How much charge puts FeH²⁶⁺'s 1sσ level at −3200/9?

An electron in ℝ³ has H = −½Δ − λ(26/r_A + 1/r_B) in atomic units, with A and B fixed 0.15 apart. 1sσ is the lowest level with axial angular momentum 0. We enclose the coupling λ at which its energy is −3200/9.

Bounds are rounded outwards (lower ones down, upper ones up), and the denominator ⟨P·WP⟩ is rounded down. Gaps come from the printed bounds.

Put ξ = (r_A+r_B)/0.15, η = (r_B−r_A)/0.15 and ψ = e^(−2ξ)P(ξ,η). Times 2r_Ar_B, the equation becomes LP = λWP, with W = 4.05ξ + 3.75η ≥ 0.3 and
LP = −(ξ²−1)(P_ξξ − 4P_ξ) − 2ξ(P_ξ − 2P) − (1−η²)(P_ηη − 4P) + 2ηP_η.
L is symmetric for the weight e^(−4ξ), under which ξ and η are independent, with ⟨ξ⟩ = 5/4, ⟨ξ²⟩ = 13/8, ⟨η²⟩ = 1/3, ⟨η⁴⟩ = 1/5, ⟨η⁶⟩ = 1/7, ⟨η⁸⟩ = 1/9, ⟨η¹⁰⟩ = 1/11 and ⟨η¹²⟩ = 1/13.

λ is the lowest eigenvalue of this problem, and Temple's bound needs a floor ρ under the second. The values of 1/λ are the eigenvalues of the attraction relative to −½Δ + 3200/9. For one charge Z they are (3/80)Z times 1 (once), 1/2, 1/3, …, from hydrogen's levels at m = 0. By Weyl's inequality, the sum's second is at most A's second plus B's first. So 1/λ₂ ≤ (39/40)(1/2) + (3/80)(1), and ρ = 40/21 will do. Adding the two top ones already gives λ ≥ 80/81.

L acts as
L(1) = 4 + 4ξ − 4η²,
L(η) = 6η + 4ξη − 4η³,
L(η²) = −2 + 10η² + 4ξη² − 4η⁴,
L(η³) = −6η + 16η³ + 4ξη³ − 4η⁵,
L(η⁴) = −12η² + 24η⁴ + 4ξη⁴ − 4η⁶,
so P = 2 + 4η + 4η² + 3η³ + η⁴ has LP = 8ξ + 6η + 16ξη + 20η² + 16ξη² + 32η³ + 12ξη³ + 8η⁴ + 4ξη⁴ − 12η⁵ − 4η⁶ and WP = 8.1ξ + 7.5η + 16.2ξη + 15η² + 16.2ξη² + 15η³ + 12.15ξη³ + 11.25η⁴ + 4.05ξη⁴ + 3.75η⁵.
Then ⟨P·LP⟩/⟨P·WP⟩ ≈ 207.655/204.300, the mean, is between 1.0164 and 1.0165, so λ ≤ 1.0165. The residual f = LP − 1.02WP is
−0.262ξ − 1.65η − 0.524ξη + 4.7η² − 0.524ξη² + 16.7η³ − 0.393ξη³ − 3.475η⁴ − 0.131ξη⁴ − 15.825η⁵ − 4η⁶.
Averaged over η, f² is about 1.899 − 0.9243ξ + 0.4463ξ², and its exact coefficients give ⟨f²⟩ ≤ 1.47. The variance is at most ⟨f²/W⟩/⟨P·WP⟩, and W ≥ 0.3 puts that under 1.47/(0.3×204.300) ≤ 0.0240. Temple's bound, mean − variance/(ρ − mean), is λ ≥ 1.0164 − 0.0240/(40/21 − 1.0165) ≥ 0.989.

Goerisch's device recovers what W ≥ 0.3 wastes: for any polynomial w, ⟨f²/W⟩ ≤ 2⟨fw⟩ − ⟨Ww²⟩ + ⟨(f−Ww)²⟩/0.3. From 4.90 at w = 0, the best w of degrees (0,1) in ξ and η gives 4.83 (λ ≥ 0.9897), (1,2) gives 3.26 (λ ≥ 0.9984), (1,4) gives 0.802 (λ ≥ 1.0119), (2,6) gives 0.525 (λ ≥ 1.0135) and (4,8) gives 0.491 (λ ≥ 1.0136).

At w = 0, dropping any term but the 2 from 2 + 4η + 4η² + 3η³ + η⁴ leaves only λ ≤ 1.18 without 4η, only λ ≤ 1.14 without 4η², only λ ≤ 1.05 without 3η³ and [0.78, 1.03] without η⁴.

Lehmann's method maximizes Temple's bound over all P of given degrees in ξ and η, still with ρ = 40/21. The small w has the same degrees as P, and the large w, which the gap refers to, one more in ξ and two more in η. Each row raises whichever degree turns out to help more.
degrees | λ ≥ (small w) | λ ≥ (large w) | λ ≤ | gap/λ | time
(0,0) | none | none | 1.515 | – | 1 ms
(0,1) | none | 0.937 | 1.120 | 18% | 2 ms
(0,2) | 0.913 | 1.003 | 1.032 | 2.9% | 3 ms
(0,3) | 0.9991 | 1.0129 | 1.0173 | 0.43% | 4 ms
(0,4) | 1.01338 | 1.01537 | 1.01592 | 0.054% | 6 ms
(0,5) | 1.015322 | 1.015781 | 1.015843 | 0.0061% | 8 ms
(0,6) | 1.015456 | 1.015810 | 1.015840 | 0.0030% | 10 ms
(1,6) | 1.0158122 | 1.0158265 | 1.0158291 | 0.00026% | 30 ms
(2,6) | 1.0158248 | 1.0158276 | 1.0158289 | 0.00013% | 70 ms

By scaling, charges 26 and 1 at the distance 0.15λ have the energy (−3200/9)/λ². By the virial theorem, distance times energy falls as they part, so FeH²⁶⁺ at 0.15 has 1sσ above (−3200/9)/1.015827 ≥ −350.1.